Weighted cluster bounds for the Hubbard model on the Bernal bilayer of honeycomb lattices at n = 1

Spin-½ electrons move on an infinite two-dimensional lattice with sites A, B, C and D in each cell. Each cell's bonds, with the far end's cell offset in brackets, are of two types:
  α (in the layers): A–B, C–D, B–A(1,0), D–C(1,0), B–A(0,1), D–C(0,1), with t = 1
  β (between the layers): B–C, with t = 0.25
Coordination numbers are 3 for A and D, and 4 for B and C.

  H = −Σ_bonds t T_ij + Σ_sites (U/2) q_i²,

with T_ij = Σ_σ (c†_iσ c_jσ + h.c.) and q_i = n_i − 1. Here U = 10. There is n = 1 electron per site, and e is the ground-state energy per site. How well do clusters of 2 to 8 sites, and stars, bound e from below?

Bounds are rounded outwards (lower ones down, upper ones up), and levels are rounded down unless marked “about”. Unless stated otherwise, gaps and percentages come from the printed numbers.

Single bonds. Sharing each site's terms equally among its bonds writes H as a sum of two-site operators h.
  α, 6 per cell (1 = A, 2 = B): h = −T_12 + (5/3) q_1² + 1.25 q_2². Its covalent and even ionic singlets form [[0, −2], [−2, 35/12]]. With N = 0 to 4 electrons the lowest levels are 35/12, 35/24 − (1/24)√601 ≥ 0.4368, −1.0169, 35/24 − (1/24)√601 ≥ 0.4368 and 35/12.
  β, 1 per cell (1 = B, 2 = C): h = −0.25 T_12 + 1.25(q_1² + q_2²). Its covalent and even ionic singlets form [[0, −0.5], [−0.5, 2.5]]. The levels are 2.5, 1, 1.25 − 0.25√29 ≥ −0.0963, 1 and 2.5.
The minima add, so e ≥ [6 × (−1.0169) − 0.0963]/4 ≥ −1.5495.

Stars. Give each site its own terms and half of each of its bonds. Its neighbours then enter through a single orbital 2, with hopping ½√(Σt²).
  A and D: Σt² = 3 × 1², so h = −√0.75 T_12 + 5 q_1², with lowest levels 5, 2.5 − √7 ≥ −0.1458, 2.5 − 0.5√37 ≥ −0.5414, 2.5 − √7 ≥ −0.1458 and 5 for N = 0 to 4.
  B and C: Σt² = 3 × 1² + 0.25², so h = −0.875 T_12 + 5 q_1², with lowest levels 5, 2.5 − 0.125√449 ≥ −0.1488, 2.5 − 0.25√149 ≥ −0.5517, 2.5 − 0.125√449 ≥ −0.1488 and 5 for N = 0 to 4.
So e ≥ [2 × (−0.5414) + 2 × (−0.5517)]/4 ≥ −0.5466.

Upper bounds come from trial states. Uncorrelated sites, filled at random so as to minimize just the on-site terms, have energy 0. A Hartree–Fock state (local spins up to 0.47, hardly any net spin) gives e ≤ −0.2971. Separate strips holding 6/7 of the bonds, in matrix-product states of bond dimension 120, give e ≤ −0.3011. A gap is the distance from a lower bound to −0.3011, relative to the energy 0.3011 gained over the uncorrelated sites.

Anderson's clusters. Averaging a ground state over the lattice's symmetries keeps its energy and gives equivalent terms equal means. The equivalent sites are A ~ D and B ~ C. So if a cluster operator h has the same total coefficient, for each type of term, as one cell of H, then 4e = ⟨h⟩, which is at least the lowest level λ of h over all sectors of particle number and Sᶻ. Particle–hole symmetry makes a chemical potential unnecessary. A cluster's means refer to the lowest state of h, or to a mixture if there are several. The table gives the lower bound on e when each total is shared equally, and when the shares are optimized. Sites are named by position, so B10 is site B of cell (1,0).
row | sites | shape | bonds | largest sector | equal weights | optimized | gap | seconds
(a) | A00 B00 C00 | path | 1α 1β | 9 | −1.6640 | −1.4067 | 367% | <0.1
(b) | B00 C00 D00 A01 | path | 2α 1β | 36 | −1.4067 | −1.4067 | 367% | <0.1
(c) | A00 B00 C00 A01 | star | 2α 1β | 36 | −1.0474 | −0.8040 | 167% | <0.1
(d) | B00 C00 D00 A01 A10 | tree | 3α 1β | 100 | −1.0112 | −0.8040 | 167% | 0.1
(e) | A00 B00 C00 A01 A10 | star | 3α 1β | 100 | −0.8074 | −0.5803 | 93% | <0.1
(f) | B00 C00 D00 A01 B01 C01 | 6-ring | 4α 2β | 400 | −0.8057 | −0.8057 | 168% | <0.1
(g) | A00 B00 C00 A01 B01 A10 | tree | 4α 1β | 400 | −0.8194 | −0.5179 | 72% | 0.3
(h) | B00 C00 A01 B01 A10 B10 A11 | 6-ring, one dangling site | 6α 1β | 1225 | −0.6826 | −0.6073 | 102% | 0.6
(i) | A01 B01 C01 A02 B10 A11 B11 | tree | 5α 1β | 1225 | −0.7303 | −0.4506 | 50% | 0.9
(j) | B00 C00 D00 A01 B01 A10 B10 A11 | 6-ring, two dangling sites | 7α 1β | 4900 | −0.7177 | −0.6073 | 102% | 7
(k) | D01 D10 A11 B11 C11 D11 A12 A21 | tree | 6α 1β | 4900 | −0.5798 | −0.5798 | 93% | 1
With equal weights (g) and (j) each lose to some smaller cluster. Optimized, (g) with 6 sites beats every equal-weight row. At equal size, optimized (g) beats (f), (i) beats (h) and (k) beats (j) despite having fewer bonds.

Number the sites as listed, from 1. Row (a) has bonds α 12, β 23. Its optimized weights round to
  h = −6 T_12 − 0.25 T_23 + 10 q_1² + 10 q_2².
With 0, 1, 2, … electrons the lowest levels are about 20.00, 4.00, −5.627, −5.627, −5.627, 4.00, 20.00. The proved minimum gives e ≥ −5.6266/4 ≥ −1.4067.

Row (e) has bonds α 12 24 25, β 23. Its optimized weights round to
  h = −6(T_12 + T_24 + T_25)/3 − 0.25 T_23 + 10(q_1² + q_4² + q_5²)/3 + 10 q_2².
The levels are about 20.00, 8.52, 3.18, 0.28, −2.318, −2.322, −2.318, 0.28, 3.18, 8.52, 20.00. The proved minimum gives e ≥ −2.3216/4 = −0.5804. A separate certificate, not shown, has less rounded coefficients, and its own minimum over all particle numbers gives −0.5803.

Row (g) has bonds α 12 24 26 45, β 23. Its optimized weights round to
  h = −2.92(T_12 + T_26)/2 − 2.29 T_24 − 0.79 T_45 − 0.25 T_23 + 2.27(q_1² + q_6²)/2 + 7.73 q_4² + 10.11 q_2² − 0.11 q_5².
The levels are about 20.00, 8.19, 0.47, −1.03, −2.01, −2.068, −2.071, −2.068, −2.01, −1.03, 0.47, 8.19, 20.00. The proved minimum gives e ≥ −2.0715/4 ≥ −0.5179.

Row (i) has bonds α 12 24 26 56 67, β 23. In its certificate, h is the sum over rows of the coefficient times the average of the operators.
operators | equal share | mean at equal shares (uncertified) | optimized coefficient, rounded
T_ij on α bonds, total −6:
  T_12, T_24 | 2/5 | 0.89 | −1.98
  T_26 | 1/5 | 0.60 | −2.12
  T_56, T_67 | 2/5 | 0.92 | −1.9
q_i² on A and D, total 10:
  q_1², q_4² | 2/3 | 0.08 | 0.83
  q_6² | 1/3 | 0.19 | 9.17
q_i² on B and C, total 10:
  q_2² | 1/4 | 0.20 | 9.35
  q_3² | 1/4 | 0.003 | 0
  q_5², q_7² | 1/2 | 0.09 | 0.65
The terms that leave no choice add −0.25 T_23.
The levels are about 20.00, 8.45, 0.12, −0.57, −1.25, −1.55, −1.801, −1.802, −1.801, −1.55, −1.25, −0.57, 0.12, 8.45, 20.00. The proved minimum gives e ≥ −1.8023/4 ≥ −0.4506. Equal weights let ⟨T_56⟩ exceed ⟨T_26⟩ by 0.32, and the optimum brings both to about 0.60.

Reweighting (i) gains 0.2797, or 65% of its gap at equal weights. By the unrounded bounds of separate runs, reweighting only q_i² gives 76% of that gain and only T_ij gives 4%.

The gap 0.1495 of (i) splits among the terms of H by the difference of their uncertified means:
term | coefficient per site | mean in the bound | in the best trial state | part of the gap
T_ij on α bonds | −1.5 | 0.6036 | 0.3805 | 0.335
T_ij on β bonds | −0.0625 | 0.1346 | 0.0779 | 0.004
q_i² on A and D | 2.5 | 0.0917 | 0.0545 | −0.093
q_i² on B and C | 2.5 | 0.0936 | 0.0553 | −0.096

Result: −0.4506 ≤ e ≤ −0.3011, a gap of 50%. The lower bound comes from row (i), as worked above. The best mean-field energy found, −0.2971, is too high by 0.0040 to 0.1535.